Is there a bond in the 9kσ state of LiH³⁺?

An electron in ℝ³ has H = −½Δ − 3/r_A − 1/r_B in atomic units, with A and B fixed R apart. In ξ = (r_A+r_B)/R and η = (r_B−r_A)/R, the level that becomes 9k in the united atom, 9kσ, has axial angular momentum m = 0, one node in ξ and 7 nodes in η. With its energy E(R), does W = E + 3/R have a well, or dip under its limit at infinite R?

Bounds are rounded outwards (lower ones down, upper ones up), with the well's depth rounded down and distances after "good to" up. The percentage comes from the printed numbers.

The levels 2sσ, 3pσ, … differ only in η nodes and never cross. At large R the first 7 go to A's n = 2 to 7 and B's n = 2, so 9kσ ends at −9/128 on A, with n = 8 and parabolic numbers n₁ = 1, n₂ = 6. There W ≈ −9/128 + 2/R − 20/R² − 928/(3R³) (uncertified), which repels at long range through the charges 1 and 2 of the fragments.

With E = −2p²/R², 2r_Ar_B(H−E) is the sum of X = −∂(ξ²−1)∂ + p²(ξ²−1) − 4Rξ on ξ > 1 and Y = −∂(1−η²)∂ + p²(1−η²) − 2Rη on |η| < 1. X's second eigenvalue α and Y's eighth β grow with p and cancel at the level, so 9kσ lies above a trial energy exactly when α + β > 0 there. On Laguerre and Legendre series, X and Y are diagonal plus a sum of squares. Dropping the squares beyond a cut gives exact floors under α and β, and zeroing the coefficients beyond it gives ceilings.
An uncertified scan of the curve suggests three distances, and their energies the trial value W = −0.0558, where p² = 1.5R + 0.0279R²:
R = 40, p² ≈ 104.64: α ≥ −120 and β ≥ 122, so α + β ≥ 2.
R = 50, p² ≈ 144.75: α ≤ −150.2 and β ≤ 150.1, so α + β ≤ −0.1.
R = 60, p² ≈ 190.44: α ≥ −180.75 and β ≥ 180.86, so α + β ≥ 0.11.
So W is under −0.0558 at 50 but above it at 40 and 60, and has a minimum between. Shorter cuts at N Laguerre and L Legendre terms show how many that takes:
N | L | W(40) ≥ | W(50) ≤ | W(60) ≥ | well? | time
3 | 11 | −0.11538 | −0.04239 | −0.21789 | undecided | 7 ms
3 | 13 | −0.06282 | −0.04932 | −0.12349 | undecided | 6 ms
3 | 15 | −0.05859 | −0.05470 | −0.09863 | undecided | 7 ms
3 | 17 | −0.05655 | −0.05561 | −0.05932 | undecided | 7 ms
4 | 17 | −0.05207 | −0.05589 | −0.05576 | yes | 7 ms
5 | 19 | −0.05172 | −0.05594 | −0.05570 | yes | 7 ms

Closer triples narrow it. W(50) is at least 0.00010 under W(48) and 3.0×10⁻⁵ under W(52). W(50.2) is at least 4.8×10⁻⁷ under W(50) and 5.7×10⁻⁷ under W(50.4). So a minimum lies within 0.2 of 50.2, where W ≤ −0.055951.

Here are more enclosures along 9kσ. The kinetic energy T, and W's slope, which the virial theorem gives as −(W+T)/R from unrounded values, are uncertified.
R | E | W + 9/128 | T | slope
30 | [−0.1349, −0.1348] | [0.0354, 0.0356] | 0.122 | −0.0029
40 | [−0.12671, −0.12670] | [0.01860, 0.01862] | 0.0875 | −0.00090
50 | [−0.11596, −0.11595] | [0.01435, 0.01437] | 0.0562 | −5.3×10⁻⁶
63 | [−0.10326, −0.10325] | [0.01467, 0.01469] | 0.0548 | 1.4×10⁻⁵
80 | [−0.09304, −0.09303] | [0.01477, 0.01479] | 0.0554 | 1.9×10⁻⁶
97.5 | [−0.08630, −0.08629] | [0.01478, 0.01480] | 0.0555 | −1×10⁻⁹
130 | [−0.07936, −0.07935] | [0.01402, 0.01404] | 0.0688 | −9.6×10⁻⁵

To cover the gaps between these points, note that the product RE falls as R grows, with slope −T. So a floor under E at R keeps W ≥ −0.0563 inwards as far as (RE + 3)/(−0.0563):
E(97.5) ≥ −0.0863 gives RW ≥ −5.41425, good to 96.2.
E(96.2) ≥ −0.08672 gives RW ≥ −5.342464, good to 94.9.
E(94.9) ≥ −0.08714 gives RW ≥ −5.269586, good to 93.6.
E(93.6) ≥ −0.08758 gives RW ≥ −5.197488, good to 92.4.
E(92.4) ≥ −0.088 gives RW ≥ −5.1312, good to 91.2.
E(91.2) ≥ −0.08843 gives RW ≥ −5.064816, good to 90.
E(90) ≥ −0.08887 gives RW ≥ −4.9983, good to 88.8.
E(88.8) ≥ −0.08932 gives RW ≥ −4.931616, good to 87.6.
E(87.6) ≥ −0.08978 gives RW ≥ −4.864728, good to 86.5.
E(86.5) ≥ −0.09022 gives RW ≥ −4.80403, good to 85.4.
In all, 81 steps reach 0, the shortest 0.30 long at R = 50.6. W ≥ −0.05602 takes 177 steps (1.3 s). W ≥ −0.055962 takes 388 steps (2.8 s).

So the least W for R ≤ 97.5 is in [−0.055962, −0.055951], a gap of 2.6% of the depth 0.000425 that comes next. Leaving the well outwards costs at least 0.000425 hartree, as W(97.5) ≥ −0.055526. Its bottom is at least 0.014 above −9/128, so this well is only metastable.